Barta bounds for the even (1,3) level of charges 3 and −1 in a plane at R = 8

An electron in ℝ² has H = −½Δ − 3/r_A + 1/r_B in atomic units, with A and B fixed 8 apart. With ξ = (r_A+r_B)/8 and η = (r_B−r_A)/8, the even (1,3) state is f(ξ)g(η), where f has one node and g has 3 nodes. We enclose its energy E without any integral.

Bounds are rounded outwards (lower ones down, upper ones up). Gaps come from the printed bounds.

For E = −(1/32)p², 2r_Ar_B(H−E) acts on fg as the sum of
X = −(ξ²−1)∂² − ξ∂ + p²(ξ²−1) − 16ξ and Y = −(1−η²)∂² + η∂ + p²(1−η²) − 32η.
X's second eigenvalue α and Y's fourth β grow with p and cancel at this level, so α + β ≥ 0 at some p proves E ≥ −(1/32)p². Barta's inequality, applied between the nodes, keeps them within the ranges of Xf/f and Yg/g for trial functions with the right numbers of nodes. These ratios have poles unless Xf and Yg vanish at the nodes.

From below, take p = 1.75, t = (ξ−1)/(ξ+1) in [0,1), and f = (ξ+1)^(4.0715) e^(−1.75ξ)h(t). Then Xf/f has the term (3.5×4.5715 − 16)ξ ≥ 0.00025, and the rest is −16.286 − 14.541t − [t(1−t)²h″ + (0.5 − 0.857t − 6.643t²)h′]/h. Put h = (t−0.30551)exp(∫v dt) with v ≈ 1.296, which makes Xf vanish at 0.30551. That makes the rest
−15.297 − 4.076t + 9.374t² − 1.679t³,
whose turning and end values are −15.297 at t = 0, −15.759 at 0.23 and −11.678 at 1. Adding the ξ term's 0.00025, α ≥ −15.76.
Put g = (η−0.3072)(η−0.7643)(η−0.9743)exp(∫v dη) with v = ℓ + (η−0.3072)(η−0.7643)(η−0.9743)(−0.3814), where ℓ ≈ 4.123 − 0.900η + 0.098η² has the least degree that makes Yg vanish at 0.3072, 0.7643 and 0.9743. Then Yg/g = 3.063 − 32η − 3.063η² − (1−η²)(16.343 − 9.927η + 8.178η² − 5.649η³ + 1.830η⁴ − 0.670η⁵ + 0.145η⁶) + η(4.211 − 1.387η + 0.878η² − 0.381η³) − (−29.189 − 17.669η + 3.683η² − 3.710η³ + 2.288η⁴), the last bracket coming from differentiating the factor (η−0.3072)(η−0.7643)(η−0.9743). That is
15.909 − 0.193η + 0.032η² + 0.311η³ + 3.678η⁴ − 4.979η⁵ + 1.684η⁶ − 0.670η⁷ + 0.145η⁸,
whose turning and end values are 26.981 at η = −1, 15.877 at 0.24, 16.135 at 0.81 and 15.917 at 1. So β ≥ 15.87, α + β ≥ 0.11, and E ≥ −(1/32)(1.75)² ≥ −0.0958. Here and below, coefficients are shown rounded, but each step and value uses the exact ones.

From above, take p = 1.35, and f = (ξ+1)^(5.425) e^(−1.35ξ)h(t). Then Xf/f has the term (2.7×5.925 − 16)ξ ≤ −0.0025, and the rest is −17.36 − 26.718t − [t(1−t)²h″ + (0.5 + 3.45t − 9.35t²)h′]/h. Put h = (t−0.5666)exp(∫v dt) with v ≈ 2.569, which makes Xf vanish at 0.5666. That makes the rest
−17.762 − 25.468t + 32.089t² − 6.602t³,
whose turning and end values are −17.762 at t = 0, −23.331 at 0.46 and −17.744 at 1. Adding the ξ term's −0.0025, α ≤ −17.74.
Put g = (η−0.313)(η−0.767)(η−0.974)exp(∫v dη) with v = ℓ + (η−0.313)(η−0.767)(η−0.974)(−3.636), where ℓ ≈ 3.652 + 1.364η − 1.934η² has the least degree that makes Yg vanish at 0.313, 0.767 and 0.974. Then Yg/g = 1.823 − 32η − 1.823η² − (1−η²)(16.933 − 18.948η + 50.032η² − 69.635η³ + 54.868η⁴ − 40.243η⁵ + 13.220η⁶) + η(4.502 − 3.334η + 5.534η² − 3.636η³) − (−32.180 − 2.920η − 12.658η² − 18.267η³ + 21.816η⁴)
= 17.070 − 5.630η − 25.598η² + 74.488η³ − 30.288η⁴ − 29.392η⁵ + 41.648η⁶ − 40.243η⁷ + 13.220η⁸,
whose turning and end values are 16.829 at η = −1, −14.149 at −0.80, 17.317 at −0.08, 14.526 at 0.41, 17.092 at 0.85 and 15.275 at 1. So β ≤ 17.32, α + β ≤ −0.42, and E ≤ −(1/32)(1.35)² ≤ −0.0569.

At p = 1.75, α's floor −15.76 becomes −15.80 with the node 0.30551 at 0.29551 and −15.79 with the node 0.30551 at 0.31551. At p = 1.75, β's floor 15.87 becomes 7.78 with the node 0.3072 at 0.2572, −52.43 with the node 0.3072 at 0.3572, −632.40 with the node 0.7643 at 0.7143, −1924.07 with the node 0.7643 at 0.8143, −11496.56 with the node 0.9743 at 0.9243 and 15.17 without the coefficient −0.3814. Without (ξ+1)^(4.0715), Xf/f would fall like −14.25ξ and give no bound.

Tuning p, the nodes and the polynomials in the two exponents, of the listed degrees in t and η, gives these bounds on E. It starts from a fit to the finite-difference results below. The slack is how far the floors lie under α and β at the true p.
degrees | lower | upper | gap/(−E) | slack under α, β | time
1, 3 | −0.0954 | −0.0409 | 61% | 0.5, 0.3 | 0.3 s
1, 4 | −0.0941 | −0.0623 | 36% | 0.5, 0.1 | 0.2 s
2, 5 | −0.0912 | −0.0809 | 12% | 0.2, 0.07 | 0.3 s
2, 6 | −0.0909 | −0.0845 | 7.2% | 0.2, 0.03 | 0.3 s
3, 7 | −0.0894 | −0.0869 | 2.8% | 0.01, 0.02 | 0.3 s
4, 9 | −0.08920 | −0.08857 | 0.71% | 0.007, 0.008 | 0.4 s
5, 11 | −0.08912 | −0.08891 | 0.24% | 0.0009, 0.004 | 0.4 s

Finite differences, uncertified, give E ≈ −0.0890683 and α = −β ≈ −15.96, with f vanishing at t ≈ 0.341 and g vanishing at η ≈ 0.308, 0.764 and 0.974.